Building a superpotential for the Gaussian well in two dimensions, one function at a time

In the continuum in two dimensions, H = −∇² + V(r) (ħ = 1, mass ½), with V(r) = −4e^(−r²). Bound the lowest level E with m = 0 by factorizing H. Errors are relative to the binding energy.

Bounds are rounded outwards (lower ones down, upper ones up). Errors come from the printed numbers, unless stated otherwise.

For m = 0 and any φ(r), let A = d/dr − 1/(2r) + φ. On reduced radial functions H = A†A + L, where L = V + φ′ + φ/r − φ², so E ≥ inf L (Barta), as A†A ≥ 0. If the solution of Au = 0 has a finite norm and energy, it gives the upper bound ⟨L⟩. Maximizing inf L is a convex problem. Of 27 candidate terms, each step adds the one that does best and can be rounded and proved in interval arithmetic, with near ties going to the shorter formula. A few of the others, picked by rank, are compared with it, using unrounded and uncertified optima. The tables give each step's bounds, L at a few radii, and the time to round and prove the lower bound. Errors are measured from the middle of the node count's interval.

1. Alone, r e^(−0.25r²) leaves an error of 14%. Using r e^(−0.5r) instead would make it 1.1 times as large, and using r/(4 + r²) instead would make it 2.0 times as large. With φ = 1.41r e^(−0.25r²), L = 2.82e^(−0.25r²) − 0.705r²e^(−0.25r²) − 1.9881r²e^(−0.5r²) − 4e^(−r²) ≥ −1.2, tightest at r ≈ 1.7.
2. Adding r e^(−r²) removes 69% of the error. That gain would be 98% as large with r/√(1 + r²), 45% with a constant and under 1% with 1/r. With φ = 1.294r e^(−0.25r²) + 0.16r e^(−r²), L = 2.588e^(−0.25r²) − 0.647r²e^(−0.25r²) − 1.674436r²e^(−0.5r²) − 3.68e^(−r²) − 0.32r²e^(−r²) − 0.41408r²e^(−1.25r²) − 0.0256r²e^(−2r²) ≥ −1.102, tightest at r ≈ 1.4.
3. Adding r/(4 + r²) removes 56% of the error. That gain would be 93% as large with r/√(4 + r²), under 1% with 1/√r and under 1% with a constant. With φ = 0.5r e^(−0.25r²) + 0.18r e^(−r²) + 3.2r/(4 + r²), L = 6.4/(4 + r²) − 16.64r²/(4 + r²)² + e^(−0.25r²) − 0.25r²e^(−0.25r²) − 3.2r²e^(−0.25r²)/(4 + r²) − 0.25r²e^(−0.5r²) − 3.64e^(−r²) − 0.36r²e^(−r²) − 1.152r²e^(−r²)/(4 + r²) − 0.18r²e^(−1.25r²) − 0.0324r²e^(−2r²) ≥ −1.077, tightest at r ≈ 0.67 and 1.9.
4. Adding r/√(1 + r²) removes 40% of the error. That gain would be 95% as large with r/(1 + r²). With φ = 0.2r e^(−0.25r²) + 0.29r e^(−r²) + 6.25r/(4 + r²) − 0.5866r/√(1 + r²), φ′ = 0.1(2 − r²)e^(−0.25r²) + 0.29(1 − 2r²)e^(−r²) − 6.25(2 + r)(r − 2)/(4 + r²)² − 0.5866/(1 + r²)^(3/2) and L ≥ −1.069, tightest at r ≈ 0, 0.82 and 2.0.

A validated node count gives −1.05696 < E < −1.05695.
step | lower | error | upper | error | L(0.07) | L(0.38) | L(0.82) | L(1.5) | L(3) | time
1 | −1.2 | 14% | u ∉ L² | – | −1.18 | −1.11 | −1.01 | −1.17 | −0.57 | 10 ms
2 | −1.102 | 4.3% | u ∉ L² | – | −1.092 | −1.097 | −1.098 | −1.098 | −0.509 | 40 ms
3 | −1.077 | 1.9% | −1.0515 | 0.52% | −1.041 | −1.063 | −1.073 | −1.062 | −0.785 | 60 ms
4 | −1.069 | 1.1% | u ∉ L² | – | −1.068 | −1.062 | −1.068 | −1.054 | −0.863 | 90 ms

Refitting without one term multiplies the final unrounded error by 1.2 (r e^(−0.25r²)), 3.2 (r e^(−r²)), 2.7 (r/(4 + r²)) and 1.7 (r/√(1 + r²)). At step 3 the dual optimum (uncertified), the lowest-energy distribution that these terms can't rule out, puts probabilities 0.716 and 0.284 at r ≈ 0.630 and 1.86. Its ⟨r⟩ ≈ 0.979 and ⟨V⟩ ≈ −1.96 compare with the true 0.935 and −1.99.